Heisenberg chain of six spins with a mode that reaches three spins

With Pauli matrices X, Y, Z, and no cut-off on the quanta, whose energy is the unit,
H = h + a†a + gV(a + a†), g = 0.8,
h = 0.5(X₁ + X₂ + X₃ + X₄ + X₅ + X₆) + 0.25(X₁X₂ + Y₁Y₂ + Z₁Z₂ + X₂X₃ + Y₂Y₃ + Z₂Z₃ + X₃X₄ + Y₃Y₄ + Z₃Z₄ + X₄X₅ + Y₄Y₅ + Z₄Z₅ + X₅X₆ + Y₅Y₆ + Z₅Z₆),
V = Z₁ + Z₃ + Z₄.
Enclose the lowest energy E.

Bounds are rounded outwards (lower ones down, upper ones up). Gaps come from the printed numbers.

h has the lowest level −3.002. With |A|² = A†A, dropping |a + gV|² leaves h − 0.64V² ≥ −7.362, where
V² = 3 + 2(Z₁Z₃ + Z₁Z₄ + Z₃Z₄).
The bound ignores the commutators
C = [h, V] = −i(Y₁ + Y₃ + Y₄) + 0.5i(X₁Y₂ − Y₁X₂ − X₂Y₃ + Y₂X₃ + X₄Y₅ − Y₄X₅),
D = [V, C] = −2(X₁ + X₃ + X₄) − X₁X₂ − Y₁Y₂ − X₂X₃ − Y₂Y₃ − X₄X₅ − Y₄Y₅,
C†C = 4.5 + 2X₂ + X₅ − 0.5(Z₁Z₂ − X₁X₃ + Z₂Z₃ + Z₄Z₅) + 2.5Y₁Y₃ + 2(Y₁Y₄ + Y₃Y₄) − X₁Y₂Y₃ − Y₁Y₂X₃ − X₁Y₂Y₄ + Y₁X₂Y₄ − Y₁X₄Y₅ + Y₁Y₄X₅ + X₂Y₃Y₄ − Y₂X₃Y₄ − Y₃X₄Y₅ + Y₃Y₄X₅ + 2Y₁X₂Y₃ + 0.5(X₁Y₂X₄Y₅ − X₁Y₂Y₄X₅ − Y₁X₂X₄Y₅ + Y₁X₂Y₄X₅ − X₂Y₃X₄Y₅ + X₂Y₃Y₄X₅ + Y₂X₃X₄Y₅ − Y₂X₃Y₄X₅).

Eigenstates have ⟨[H, Va]⟩ = ⟨(C − V)a − gV²⟩ = 0. Adding cg times this and its adjoint turns the square into |a + g(1 − c)V − gcC|², and leaves h − g²[(1 + c²)V² − c(1 − c)D + c²C†C]. Its lowest level, a lower bound on E for any c, is at least −7.343 at c = 0.02, −7.337 at 0.03, −7.331 at 0.05, −7.352 at 0.1 and −7.430 at 0.15 (near the best of eleven values tried, 20 ms in all). For c = 0.05 the operator is
h − 0.6416V² + 0.0304D − 0.0016C†C = −1.932 + 0.4392(X₁ + X₃ + X₄) + 0.4968X₂ + 0.4984X₅ + 0.5X₆ + 0.2196(X₁X₂ + Y₁Y₂ + X₂X₃ + Y₂Y₃ + X₄X₅ + Y₄Y₅) + 0.2508(Z₁Z₂ + Z₂Z₃ + Z₄Z₅) − 0.0008X₁X₃ − 0.004Y₁Y₃ − 1.2832(Z₁Z₃ + Z₁Z₄) − 0.0032Y₁Y₄ + 0.25(X₃X₄ + X₅X₆ + Y₅Y₆ + Z₅Z₆) + 0.2468Y₃Y₄ − 1.0332Z₃Z₄ + 0.0016(X₁Y₂Y₃ + Y₁Y₂X₃ + X₁Y₂Y₄ − Y₁X₂Y₄ + Y₁X₄Y₅ − Y₁Y₄X₅ − X₂Y₃Y₄ + Y₂X₃Y₄ + Y₃X₄Y₅ − Y₃Y₄X₅) − 0.0032Y₁X₂Y₃ − 0.0008(X₁Y₂X₄Y₅ − X₁Y₂Y₄X₅ − Y₁X₂X₄Y₅ + Y₁X₂Y₄X₅ − X₂Y₃X₄Y₅ + X₂Y₃Y₄X₅ + Y₂X₃X₄Y₅ − Y₂X₃Y₄X₅).

The adiabatic bound works with the coordinate q = (a + a†)/2 instead. The zero-point energy of an oscillator of frequency κ gives a†a ≥ (1 − κ²)q² − (1 − κ)/2, and what is left can be minimized at each q. The lowest level of h + 1.6qV is concave in q, so it lies above its chords, and its slope is at most 4.8 in size. At q = 0, ±0.4, …, ±2.8 it is at least −3.002, −3.899, −5.567, −7.388, −9.256, −11.143, −13.041, −14.945. With κ = 0.05 the worst piece is −1.653 − 4.745q + 0.9975q² − 0.475, at q ≈ 2.378, so E ≥ −7.771. A finer and wider grid gives −7.771 at κ = 0.05, and a coherent state at q = 2.4 gives E ≤ −7.280.

Ritz gives −3.922 with 1 quantum, −4.835 with 2, −6.051 with 4, −7.043 with 8 and −7.28520 with 16. From below, E ≥ x if every 64×64 pivot Fₙ = h + n − x − (n + 1)g²VFₙ₊₁⁻¹V is positive, where a completed square shows Fₙ ≥ n/2 for large n. With that and Ritz at 43 quanta, E is in [−7.2858722, −7.2858721] (0.2 s). Relative to the shift from h's level (≈ 4.28) the gaps are 1.8% (square), 1.1% (commutator) and 11% (adiabatic).

uncertified means | h | V² | D | C†C
lowest level at c = 0 | −1.82 | 8.66 | 1.82 | 3.22
at c = 0.05 | −1.75 | 8.76 | 1.50 | 3.31
Ritz state, with ⟨a†a⟩ ≈ 5.6 | −1.64 | 8.87 | 1.03 | 4.14

As g varies, with the lower bounds on the left:
g | square | commutator (c) | adiabatic (κ) | E | coherent state
0.2 | −3.126 | −3.094 (0.25) | −3.131 (0.75) | [−3.064, −3.063] | −3.001
0.4 | −3.646 | −3.546 (0.2) | −3.729 (0.2) | [−3.413, −3.412] | −3.285
0.6 | −5.018 | −4.952 (0.1) | −5.329 (0.1) | [−4.863, −4.862] | −4.845
0.8 | −7.362 | −7.331 (0.05) | −7.771 (0.05) | [−7.286, −7.285] | −7.280
1.2 | −14.448 | −14.436 (0.02) | −14.917 (0) | [−14.418, −14.417] | −14.407
1.6 | −24.490 | −24.484 (0.01) | −24.974 (0) | [−24.474, −24.473] | −24.470